³⁵S in the d5/2–s1/2–d3/2 shell model with a contact force

³⁵S is modelled as eight protons and eleven neutrons outside an inert ¹⁶O core, in the finite basis of the orbits 0d5/2, 1s1/2 and 0d3/2 at ε = 0, 0.9 and 5.1 MeV. They interact only through the contact force −C b³ δ(r₁ − r₂), for oscillator orbitals of length b, with C = 100 MeV for pairs of isospin 0 and 80 MeV for isospin 1. Bound the ground-state energy E, the lowest of 822 levels.

Bounds are rounded outwards (lower ones down, upper ones up). Gaps come from the printed numbers, and each set of other percentages is rounded to sum to 100%, counting any unlisted rest.

Diagonal elements of the interaction V, in MeV:
d5/2–d5/2, J = 0…5: −4.00, −2.71, −0.91, −1.52, −0.38, −2.38
d5/2–s1/2, J = 2, 3: −0.79, −1.98 (T = 0) and −0.95, 0 (T = 1)
d5/2–d3/2, J = 1…4: −6.00, −2.38, −1.24, −2.38 (T = 0) and 0, −0.46, 0, −1.52 (T = 1)
s1/2–s1/2, J = 0, 1: −3.25, −4.07
s1/2–d3/2, J = 1, 2: −1.98, −1.19 (T = 0) and 0, −0.63 (T = 1)
d3/2–d3/2, J = 0…3: −2.67, −2.00, −0.53, −2.00
Between J = 0 pairs in d5/2, s1/2, d3/2, V ≈ [−4.00, −1.37, −3.27; −1.37, −3.25, −1.12; −3.27, −1.12, −2.67].

Average over all determinants of protons (d5/2)⁶ (s1/2)², neutrons (d5/2)⁶ (s1/2)² (d3/2)³. Pair counts times means of the unrounded V, isospin 0 then 1, are 21·(−2.1429) + 45·(−0.8000) for d5/2–d5/2, 12·(−1.4881) + 36·(−0.3968) for d5/2–s1/2, 9·(−2.5001) + 27·(−0.6667) for d5/2–d3/2, 3·(−4.0676) + 3·(−3.2540) for s1/2–s1/2, 3·(−1.4881) + 9·(−0.3968) for s1/2–d3/2 and 3·(−0.8889) for d3/2–d3/2. With Σε = 18.9, this centroid gives E ≤ −167.41.

H is the sum over 171 pairs of V + (ε₁ + ε₂)/18, whose lowest eigenvalues, with their (J, T), are at least −9.074 (1, 0), −7.225 (0, 1), −3.599 (3, 0), −3.428 (2, 0) and −3.319 (1, 0). So E ≥ 171·(−9.074) ≥ −1551.66. By Sasaki's bound one pair state holds at most (19 − 1)/2 = 9 pairs, so filling the multiplets gives E ≥ 27·(−9.074) + 27·(−7.225) + 63·(−3.599) + 45·(−3.428) + 9·(−3.319) ≥ −850.95.

Minimizing ⟨H⟩ over two-body density matrices that obey necessary conditions gives a lower bound. Coupled to good angular momentum, the matrix has 63 entries, with ⟨T²⟩ ≥ 15/4. D, Q and G require ⟨O†O⟩ ≥ 0 for O = aa, a†a† and a†a, and T1 and T2 require ⟨O†O + OO†⟩ ≥ 0 for a†a†a† and a†a†a, in blocks labelled by the rank and isospin of O. Where a row's optimum clearly violates a block not yet imposed, one is named. The last row gives up isospin averaging, to fix exactly Z = 8 valence protons.
conditions | blocks, largest size | E ≥ | gap | violated eigenvalue | time
D | 10, 5 | −1324.11 | 30994% | G(1, 0): −14 | 30 ms
DQ | 20, 5 | −220.61 | 1330% | G(1, 0): −0.75 | 60 ms
DG | 22, 8 | −186.91 | 424% | Q(2, 0): −0.22 | 90 ms
DQG | 32, 8 | −178.12 | 188% | T2(1/2, 1/2): −0.087 | 0.1 s
+T1 | 45, 22 | −178.12 | 188% | T2(1/2, 1/2): −0.087 | 0.2 s
+T2 | 60, 66 | −176.27 | 138% | – | 1 s
+sharp Z | 64, 130 | −172.35 | 33% | – | 20 s
From above, Hartree–Fock (0.2 s) gives −167.49 and diagonalization (822 states, 0.2 s) gives −171.13. So −172.35 ≤ E ≤ −171.13 MeV, with the lower bound from the +sharp Z row, whose own certificate isn't printed. Gaps to that upper bound are shares of 3.72 MeV, the trial state's gain below the centroid.

In the trial state, the DQG certificate's squares make up its gap of 6.99 MeV (G 52%, Q 48%). Of its 12 G blocks, these matter most. Listed, from unrounded values, are the lowest eigenvalue at the DQ optimum, the MeV lost if the block is dropped, its squares' value in the trial state, and the main transitions in its leading square.
block | eigenvalue | loss | value | transitions
(1, 0) | −0.75 | 12 | 2.21 | 41% d3/2→d5/2, 36% d5/2→d5/2, 15% s1/2→s1/2
(3, 0) | −0.70 | 3.3 | 0.63 | 51% d3/2→d5/2, 31% d5/2→d5/2, 15% d3/2→d3/2
(2, 0) | −0.58 | 2.4 | 0.54 | 45% s1/2→d5/2, 31% d3/2→s1/2, 18% d5/2→s1/2
(2, 1) | −0.07 | 0.033 | 0.19 | 37% d3/2→s1/2, 29% s1/2→d5/2, 23% d3/2→d5/2

The orbits' occupations (uncertified), and the number of pairs in the fullest J = 0 isotriplet, with I the total spin:
optimum | d5/2 | s1/2 | d3/2 | pairs | ⟨I²⟩
DQ | 10.02 | 3.33 | 5.65 | 9.14 | −75.0
DQG | 10.72 | 3.50 | 4.78 | 2.89 | 0.02
+T1 | 10.72 | 3.50 | 4.78 | 2.89 | 0.02
+T2 | 10.81 | 3.50 | 4.70 | 3.07 | 0.6
Hartree–Fock | 11.99 | 3.99 | 3.02 | 2.99 | 3.9
diagonalization | 11.28 | 3.80 | 3.92 | 3.12 | 3.8
The +T2 optimum is still no state, as an odd number of nucleons has ⟨I²⟩ ≥ 3/4.

Neighbouring nuclei, with the same H, have these two lower bounds and upper bound:
nucleus | DQG | +T2, proton number fixed exactly | E ≤
³³S | −160.56 | −155.11 | −150.52
³⁴S | −170.60 | −164.95 | −164.07
³⁵S | −178.12 | −172.35 | −171.13
Removing a neutron from ³⁵S changes E by 6.18 to 8.28 MeV.